Temple's inequality by Wick ordering in two dimensions

(a) A particle in two dimensions has H = −∇² + V with V = x²y²/2 + y⁴/10 + x² + xy/4 (ħ²/2m = 1). E₀ is its lowest energy. Enclose E₀ from the mean and variance of H in a Gaussian.
(b) As in (a), with V = x²y²/2 + y⁴/10 + x² + xy/2.

Bounds are rounded outwards (lower ones down, upper ones up), and energy variances are rounded up. Gaps and percentages come from the rounded numbers as printed.

(a) The ground state is unchanged by every reversal of coordinates that keeps V; let E₁ be the next such level. With V₀ = x² + 4y²/9,
  V − V₀ = (1/10)(y² − 20/9)² + (1/2)(xy + 1/4)² − 1361/2592
V₀'s first such excited state is the one that grows as y² times its Gaussian, at 1 + 2/3 + 4/3 + 4/3 = 13/3, so E₁ ≥ 13/3 − 1361/2592 > 19/5 = ρ. If E₁ ≥ ρ, then (H − E₀)(H − ρ) ≥ 0, so a state of mean energy η < ρ and variance σ² gives Temple's bounds η − σ²/(ρ − η) ≤ E₀ ≤ η.

If a Gaussian φ² gives x the variance α, the Wick powers :x²: = x² − α, :x³: = x³ − 3αx and :x⁴: = x⁴ − 6αx² + 3α² are orthogonal, with ⟨(:xⁿ:)²⟩ = n!αⁿ. Mixed powers are their products. In them, the constant term of Hφ/φ is η and the rest gives σ².

Take φ = e^(−x²/2 − y²/2), with variances (1/2, 1/2). Then
  Hφ/φ = x²y²/2 + y⁴/10 + xy/4 − y² + 2
    = (1/2):x²y²: + (1/10):y⁴: + (1/4):x²: + (1/4):xy: − (9/20):y²: + 17/10
  σ² = (1/2)²(1/4) + (1/10)²(3/2) + (1/4)²(1/2) + (1/4)²(1/4) + (9/20)²(1/2) ≤ 0.226
with 45% of that from :y²:. So η = 17/10 and E₀ ≥ 17/10 − 0.226/(19/5 − 17/10) = 836/525 > 1.592.

Take φ = e^(−3x²/5 − 2y²/5), with variances (5/12, 5/8). Then
  Hφ/φ = x²y²/2 + y⁴/10 − 11x²/25 + xy/4 − 16y²/25 + 2
    = (1/2):x²y²: + (1/10):y⁴: − (51/400):x²: + (1/4):xy: − (17/300):y²: + 213/128
  σ² = (1/2)²(625/2304) + (1/10)²(1875/512) + (51/400)²(25/72) + (1/4)²(25/96) + (17/300)²(25/32) ≤ 0.129
with 53% of that from :x²y²:. So η = 213/128 and E₀ ≥ 213/128 − 0.129/(19/5 − 213/128) > 1.603.

So 1.603 ≤ E₀ ≤ 1.665, a gap of 3.8% of the zero-point energy (1.65). Numerically (uncertified) E₀ ≈ 1.6455. On the same scale the lower bounds 1.592 and 1.603 miss it by 3.2% and 2.6%, and the upper bounds 1.700 and 1.665 by 3.3% and 1.2%.

(b) With V₀ = x² + 4y²/9,
  V − V₀ = (1/10)(y² − 20/9)² + (1/2)(xy + 1/2)² − 401/648
V₀'s first such excited state is the one that grows as y² times its Gaussian, at 1 + 2/3 + 4/3 + 4/3 = 13/3, so E₁ ≥ 13/3 − 401/648 > 37/10 = ρ.

Take φ = e^(−x²/2 − y²/2), with variances (1/2, 1/2). Then
  Hφ/φ = x²y²/2 + y⁴/10 + xy/2 − y² + 2
    = (1/2):x²y²: + (1/10):y⁴: + (1/4):x²: + (1/2):xy: − (9/20):y²: + 17/10
  σ² = (1/2)²(1/4) + (1/10)²(3/2) + (1/4)²(1/2) + (1/2)²(1/4) + (9/20)²(1/2) ≤ 0.273
with 37% of that from :y²:. So η = 17/10 and E₀ ≥ 17/10 − 0.273/(37/10 − 17/10) = 3127/2000 > 1.563.

Take φ = e^(−5x²/8 − 3y²/8), with variances (2/5, 2/3). Then
  Hφ/φ = x²y²/2 + y⁴/10 − 9x²/16 + xy/2 − 9y²/16 + 2
    = (1/2):x²y²: + (1/10):y⁴: − (11/48):x²: + (1/2):xy: + (3/80):y²: + 5/3
  σ² = (1/2)²(64/225) + (1/10)²(128/27) + (11/48)²(8/25) + (1/2)²(4/15) + (3/80)²(8/9) ≤ 0.204
with 35% of that from :x²y²:. So η = 5/3 and E₀ ≥ 5/3 − 0.204/(37/10 − 5/3) = 7166/4575 > 1.566.

So 1.566 ≤ E₀ ≤ 1.667, a gap of 6.2% of the zero-point energy (1.64). Numerically (uncertified) E₀ ≈ 1.6335. On the same scale the lower bounds 1.563 and 1.566 miss it by 4.3% and 4.1%, and the upper bounds 1.700 and 1.667 by 4.1% and 2.0%.